A ring of 18 squares around 1/4 of a flux quantum

· · A · · ·
B C D E F ·
G ○ ○ H I J
K ○ ○ ○ L M
N O P Q R ·

A flux f = 1/4 threads the hole ○, and the lettered unit squares are field-free, with Neumann walls. Bound the lowest eigenvalue λ₁ of the continuum magnetic Laplacian.

Bounds, including those on the difference between two levels, are rounded outwards (lower ones down, upper ones up). Gaps and that difference come from the printed bounds.

For an upper bound, let ψ have constant modulus, and let its phase change only across the strips from the hole to the outside: C, G, K, O, P and Q of length 1; AD, EH and LM of length 2; HIJ of length 3. They cross at right angles in H, and add like resistors, to Σ1/length = 47/6, so λ₁ ≤ (π/2)²/(18×47/6) ≤ 0.0175.

From below, split ψ into its means on the squares and a remainder, which costs at least π². That gives 1/λ₁ ≤ 1/a + 1/π², where a is the lowest level of the squares' graph Laplacian, with the phase π/2 on NO. Less 0.0105, that matrix has these Gaussian pivots:

square | neighbours | diagonal | pivot
A | D | 0.9895 | 0.990
B | C G | 1.9895 | 1.990
C | B D | 1.9895 | 1.487
D | A C E | 2.9895 | 1.306
E | D F H | 2.9895 | 2.224
F | E I | 1.9895 | 1.540
G | B K | 1.9895 | 1.191
H | E I | 1.9895 | 1.390
I | F H J L | 3.9895 | 2.116
J | I M | 1.9895 | 1.517
K | G N | 1.9895 | 1.118
L | I M R | 2.9895 | 2.358
M | J L | 1.9895 | 0.592
N | K O | 1.9895 | 1.071
O | N P | 1.9895 | 1.056
P | O Q | 1.9895 | 1.042
Q | P R | 1.9895 | 1.030
R | L Q | 1.9895 | 0.0014

All 18 are positive, so a > 0.0105 and λ₁ ≥ 0.0104. On Crouzeix–Raviart triangles of diameter h:

h | edges | Liu's bound | linear Ritz | gap/Ritz | time
1 | 124 | 0.0114 | 0.0140 | 19% | 10 ms
1/2 | 464 | 0.01210 | 0.01307 | 7.4% | 20 ms
1/4 | 1792 | 0.01237 | 0.01276 | 3.1% | 40 ms
1/8 | 7040 | 0.01248 | 0.01264 | 1.3% | 0.1 s

Given Liu's bound on a higher level, Lehmann–Goerisch with quartic elements encloses two.

f | graph bound | given | λ₁ | λ₂ | strips' bound
1/10 | 0.00170 | λ₃ ≥ 0.266 | 0.002039 to 0.002040 | 0.1652 to 0.1653 | π²/3525 ≤ 0.00280
1/5 | 0.00680 | λ₃ ≥ 0.306 | 0.008094 to 0.008095 | 0.1358 to 0.1360 | 4π²/3525 ≤ 0.0112
1/4 | 0.0104 | λ₃ ≥ 0.327 | 0.01255 to 0.01256 | 0.1212 to 0.1213 | π²/564 ≤ 0.0175
3/10 | 0.0149 | λ₃ ≥ 0.35 | 0.01788 to 0.01789 | 0.1074 to 0.1075 | 3π²/1175 ≤ 0.0252
2/5 | 0.0255 | λ₃ ≥ 0.394 | 0.03026 to 0.03027 | 0.08343 to 0.08344 | 16π²/3525 ≤ 0.0448
9/20 | 0.0305 | λ₃ ≥ 0.412 | 0.03594 to 0.03595 | 0.07481 to 0.07482 | 27π²/4700 ≤ 0.0567
1/2 | 0.0327 | λ₃ ≥ 0.42 | 0.03853 to 0.03854 | 0.07124 to 0.07126 | π²/141 ≤ 0.0700

At f = 1/2 they avoid crossing by 0.0327 to 0.0328, and the lower quartic state has these probabilities, in percent and uncertified:

   ·    ·  7.4    ·    ·    ·
 3.0  4.8  7.2  8.7  9.3    ·
 1.4    ○    ○  9.0  9.2  9.3
 0.3    ○    ○    ○  8.2  8.9
<0.1  0.5  2.0  4.3  6.5    ·